One electron in SiH₄¹⁷⁺, with neighbouring nuclei 0.5 bohr apart

Nuclei of charges 1, 1, 14, 1 and 1 are fixed in that order on a line, 0.5 bohr apart. In atomic units and in the continuum, an electron has h = −∇²/2 − Σ Zₖ/rₖ. Bound its lowest level E.

Final and intermediate bounds are rounded outwards (lower ones down, upper ones up), with their coefficients rounded in the safe direction. Gaps come from the printed bounds.

1. The united atom. With kinetic shares 1/18, 1/18, 7/9, 1/18, 1/18, h is an average of atoms of charge 18, so E ≥ −18²/2 = −162.

2. A ball around each nucleus. For any vector field F, −∇² ≥ div F − F². Take F outward, of size Z(1 − x²) with x = r/a, in disjoint balls of radius a, and zero outside. In a ball that leaves the potential −W, with W ≤ Z²(1 − x²)²/2 + 2Zx/a + Σ Zₖ/(dₖ − ax), summed over the other nuclei at distances dₖ. That sum is convex, so it lies below its chord. The resulting quartic is convex for x ≥ 0.6, and below that x² − x⁴/2 ≥ 0.82x². Outside the balls the attraction is harmonic, so it peaks on a surface, where it's below W. Hence E ≥ −max W.
Nuclei 1 and 5, a = 0.1: the chord runs from 1/0.5 + 14 + 1/1.5 + 1/2 ≤ 17.17 to 1/0.4 + 14/0.9 + 1/1.4 + 1/1.9 ≤ 19.30, so
W ≤ 17.67 + 22.13x − x² + x⁴/2 ≤ max(17.67 + 0.6·22.13 − 0.36·0.82, 39.3) = 39.3.
Nuclei 2 and 4, a = 0.1: the chord runs from 15/0.5 + 1 + 1/1.5 ≤ 31.67 to 15/0.4 + 1/0.9 + 1/1.4 ≤ 39.33, so
W ≤ 32.17 + 27.66x − x² + x⁴/2 ≤ max(32.17 + 0.6·27.66 − 0.36·0.82, 59.33) ≤ 59.4.
Nucleus 3, a = 0.4: the chord runs from 2/0.5 + 2 = 6 to 2/0.1 + 2/0.6 ≤ 23.34, so
W ≤ 104 + 87.34x − 196x² + 98x⁴ ≤ max(104 + 87.34²/(4·160.72), 93.34) ≤ 115.9.
So E ≥ −115.9.

3. A trial state. Put e^(−s) at nucleus 3, with s = 14r. Its kinetic energy is (1/2)·14², and its potential is 14·v(s), with v = 1/s − (1/s + 1)e^(−2s).
Charge 14 at the centre: v = 1.
Charge 2 at distance 0.5: s = 7 and v ≥ 0.14285.
Charge 2 at distance 1: s = 14 and v ≥ 0.071428.
So E ≤ (1/2)·14² − 14·(14 + 2·0.14285 + 2·0.071428) ≤ −103.9.

Result: −115.9 ≤ E ≤ −103.9. Relative to the trial state's total binding, 103.9, the gaps are 55.9% (united atom) and 11.5% (balls). The nuclei repel by 30/0.5 + 29 + 2/1.5 + 1/2 ≥ 90.8, so the total is at least −25.1, above the −98 of separated nuclei.

Second case. Nuclei of charges 1, 1, 14, 1 and 1 are fixed in that order on a line, 1.2 bohr apart.

1. The united atom. As in the last case.

2. A ball around each nucleus.
Nuclei 1 and 5, a = 0.3: the chord runs from 1/1.2 + 14/2.4 + 1/3.6 + 1/4.8 ≤ 7.153 to 1/0.9 + 14/2.1 + 1/3.3 + 1/4.5 ≤ 8.304, so
W ≤ 7.653 + 7.818x − x² + x⁴/2 ≤ max(7.653 + 0.6·7.818 − 0.36·0.82, 14.971) ≤ 15.0.
Nuclei 2 and 4, a = 0.3: the chord runs from 15/1.2 + 1/2.4 + 1/3.6 ≤ 13.20 to 15/0.9 + 1/2.1 + 1/3.3 ≤ 17.45, so
W ≤ 13.7 + 10.92x − x² + x⁴/2 ≤ max(13.7 + 0.6·10.92 − 0.36·0.82, 24.12) ≤ 24.2.
Nucleus 3, a = 0.9: the chord runs from 2/1.2 + 2/2.4 = 2.5 to 2/0.3 + 2/1.5 = 8, so
W ≤ 100.5 + 36.62x − 196x² + 98x⁴ ≤ max(100.5 + 36.62²/(4·160.72), 39.12) ≤ 102.6.
So E ≥ −102.6.

3. A trial state. Put e^(−s) at nucleus 3, with s = 14r. Its kinetic energy is (1/2)·14², and its potential is 14·v(s), with v = 1/s − (1/s + 1)e^(−2s).
Charge 14 at the centre: v = 1.
Charge 2 at distance 1.2: s = 16.8 and v ≥ 0.059523.
Charge 2 at distance 2.4: s = 33.6 and v ≥ 0.029761.
So E ≤ (1/2)·14² − 14·(14 + 2·0.059523 + 2·0.029761) ≤ −100.4.

Result: −102.6 ≤ E ≤ −100.4. Relative to the trial state's total binding, 100.4, the gaps are 61.4% (united atom) and 2.2% (balls). A Gaussian basis gives −100.5 (uncertified), 2.1 above the lower bound and 0.1 below the upper. The nuclei repel by 30/1.2 + 29/2.4 + 2/3.6 + 1/4.8 ≥ 37.8, so the total is at least −64.8, above the −98 of separated nuclei.

Third case. Nuclei of charges 1, 1, 14, 1 and 1 are fixed in that order on a line, 2 bohr apart.

1. The united atom. As in the last case.

2. A ball around each nucleus.
Nuclei 1 and 5, a = 0.4: the chord runs from 1/2 + 14/4 + 1/6 + 1/8 ≤ 4.292 to 1/1.6 + 14/3.6 + 1/5.6 + 1/7.6 ≤ 4.825, so
W ≤ 4.792 + 5.533x − x² + x⁴/2 ≤ max(4.792 + 0.6·5.533 − 0.36·0.82, 9.825) ≤ 9.83.
Nuclei 2 and 4, a = 0.4: the chord runs from 15/2 + 1/4 + 1/6 ≤ 7.917 to 15/1.6 + 1/3.6 + 1/5.6 ≤ 9.832, so
W ≤ 8.417 + 6.915x − x² + x⁴/2 ≤ max(8.417 + 0.6·6.915 − 0.36·0.82, 14.832) ≤ 14.84.
Nucleus 3, a = 1.6: the chord runs from 2/2 + 2/4 = 1.5 to 2/0.4 + 2/2.4 ≤ 5.834, so
W ≤ 99.5 + 21.84x − 196x² + 98x⁴ ≤ max(99.5 + 21.84²/(4·160.72), 23.34) ≤ 100.25.
So E ≥ −100.25.

3. A trial state. Put e^(−s) at nucleus 3, with s = 14r. Its kinetic energy is (1/2)·14², and its potential is 14·v(s), with v = 1/s − (1/s + 1)e^(−2s).
Charge 14 at the centre: v = 1.
Charge 2 at distance 2: s = 28 and v ≥ 0.035714.
Charge 2 at distance 4: s = 56 and v ≥ 0.017857.
So E ≤ (1/2)·14² − 14·(14 + 2·0.035714 + 2·0.017857) ≤ −99.49.

Result: −100.25 ≤ E ≤ −99.49. Relative to the trial state's total binding, 99.49, the gaps are 62.8% (united atom) and 0.76% (balls). The nuclei repel by 30/2 + 29/4 + 2/6 + 1/8 ≥ 22.70, so the total is at least −77.55, above the −98 of separated nuclei.